Spectral gap of a quantum graph with twelve vertices and 20 wires

The wires are AB, AD, AL, BK, DI, DJ, EF, GH, GJ, JK of length 1; BC, CE, CJ, DG, EK, FJ, FK, HI, HJ, IJ of length 2. The Hamiltonian is −d²/dx², with ψ continuous and outgoing slopes that add up to zero at each vertex, so λ₁ = 0. Bound the gap λ₂. Then enclose the next levels.

Bounds are rounded outwards (lower ones down, upper ones up). Percentages and ratios come from the printed bounds.

Cutting AL disconnects the graph, so rearrangement compares it only with an interval of the same length 30 (Nicaise): λ₂ ≥ π²/900 ≥ 0.0109.

From above, take ψ linear on each wire, with A = −1, B = 5, C = 9, D = −7, E = 12, F = 9, G = −9, H = −11, I = −10, J = −3, K = 6, L = −2.

wire | ℓ | ∫ψ′² | ∫ψ | ∫ψ²
AB | 1 | 36 | 2 | 7
AD | 1 | 36 | −4 | 19
AL | 1 | 1 | −3/2 | 7/3
BC | 2 | 8 | 14 | 302/3
BK | 1 | 1 | 11/2 | 91/3
CE | 2 | 9/2 | 21 | 222
CJ | 2 | 72 | 6 | 42
DG | 2 | 2 | −16 | 386/3
DI | 1 | 9 | −17/2 | 73
DJ | 1 | 16 | −5 | 79/3
EF | 1 | 9 | 21/2 | 111
EK | 2 | 18 | 18 | 168
FJ | 2 | 72 | 6 | 42
FK | 2 | 9/2 | 15 | 114
GH | 1 | 4 | −10 | 301/3
GJ | 1 | 36 | −6 | 39
HI | 2 | 1/2 | −21 | 662/3
HJ | 2 | 32 | −14 | 326/3
IJ | 2 | 49/2 | −13 | 278/3
JK | 1 | 81 | 3/2 | 9
all | 30 | 467 | 1/2 | 4970/3

With its mean removed, λ₂ ≤ 467/(4970/3 − (1/2)²/30) = 56040/198799 ≤ 0.2819.

On all such functions, ∫ψ′² − 0.27∫ψ² has the diagonal (2.73, 2.14, 0.96, 3.05, 1.55, 1.55, 2.14, 1.55, 1.55, 4.01, 2.46, 0.91) and the off-diagonals −1.045 for ℓ = 1 and −0.59 for ℓ = 2. Of its pivots 2.73, 1.74, 0.760, 2.53, 1.09, 0.546, 2.00, 1.00, 0.570, −11.0, 0.510, 0.397, one is negative, so these functions' gap exceeds 0.27. The rest of a general ψ vanishes at the vertices, adds its energy without a cross term, and costs at least π²/4. By Cauchy–Schwarz, 1/λ₂ ≤ 1/0.27 + 4/π², so λ₂ ≥ 0.2433. Dividing the wires into equal elements, the same two arguments give:

length | nodes | lower | upper | width/upper | time
1 | 22 | 0.2601 | 0.2673 | 2.7% | 2 ms
1/2 | 52 | 0.2611 | 0.2629 | 0.68% | 2 ms
1/4 | 112 | 0.26138 | 0.26183 | 0.17% | 9 ms
1/8 | 232 | 0.26144 | 0.26156 | 0.046% | 40 ms

On a wire of length ℓ, a solution of energy k² is fixed by its end values, which allows an exact count. The number of levels below k² is Σ⌊kℓ/π⌋ plus the number of negative Gaussian pivots of the vertex matrix with diagonal Σ cot kℓ and off-diagonals −1/sin kℓ.

Here every kℓ is below π, so only the pivots count.

k | pivots, A to L | count
0.51133 | 5.35, 3.39, 1.43, 4.95, 2.03, 0.948, 3.89, 1.93, 1.02, −26.6, 0.068, 0.011 | 1
0.51134 | 5.35, 3.39, 1.43, 4.95, 2.03, 0.947, 3.89, 1.93, 1.02, −26.6, 0.067, −0.0022 | 2

The count alone gives 0.261458 ≤ λ₂ ≤ 0.261469, and its lower bound is 24 times the first one.

The same count encloses the next levels, here beside Friedlander's lower bound (nπ/60)² and the levels ((n − 1)π/30)² of an interval, which are no bound in general.

n | Friedlander | interval | lower | upper
3 | 0.0246 | 0.0439 | 0.4961 | 0.4963
4 | 0.0438 | 0.0987 | 0.6567 | 0.6568
5 | 0.0685 | 0.175 | 1.043 | 1.044
6 | 0.0986 | 0.274 | 1.111 | 1.113
7 | 0.134 | 0.395 | 1.141 | 1.142
8 | 0.175 | 0.537 | 1.329 | 1.330
9 | 0.222 | 0.702 | 1.547 | 1.548
10 | 0.274 | 0.888 | 2.036 | 2.037
11 | 0.331 | 1.10 | 2.467 | 2.468
12 | 0.394 | 1.33 | 2.467 | 2.468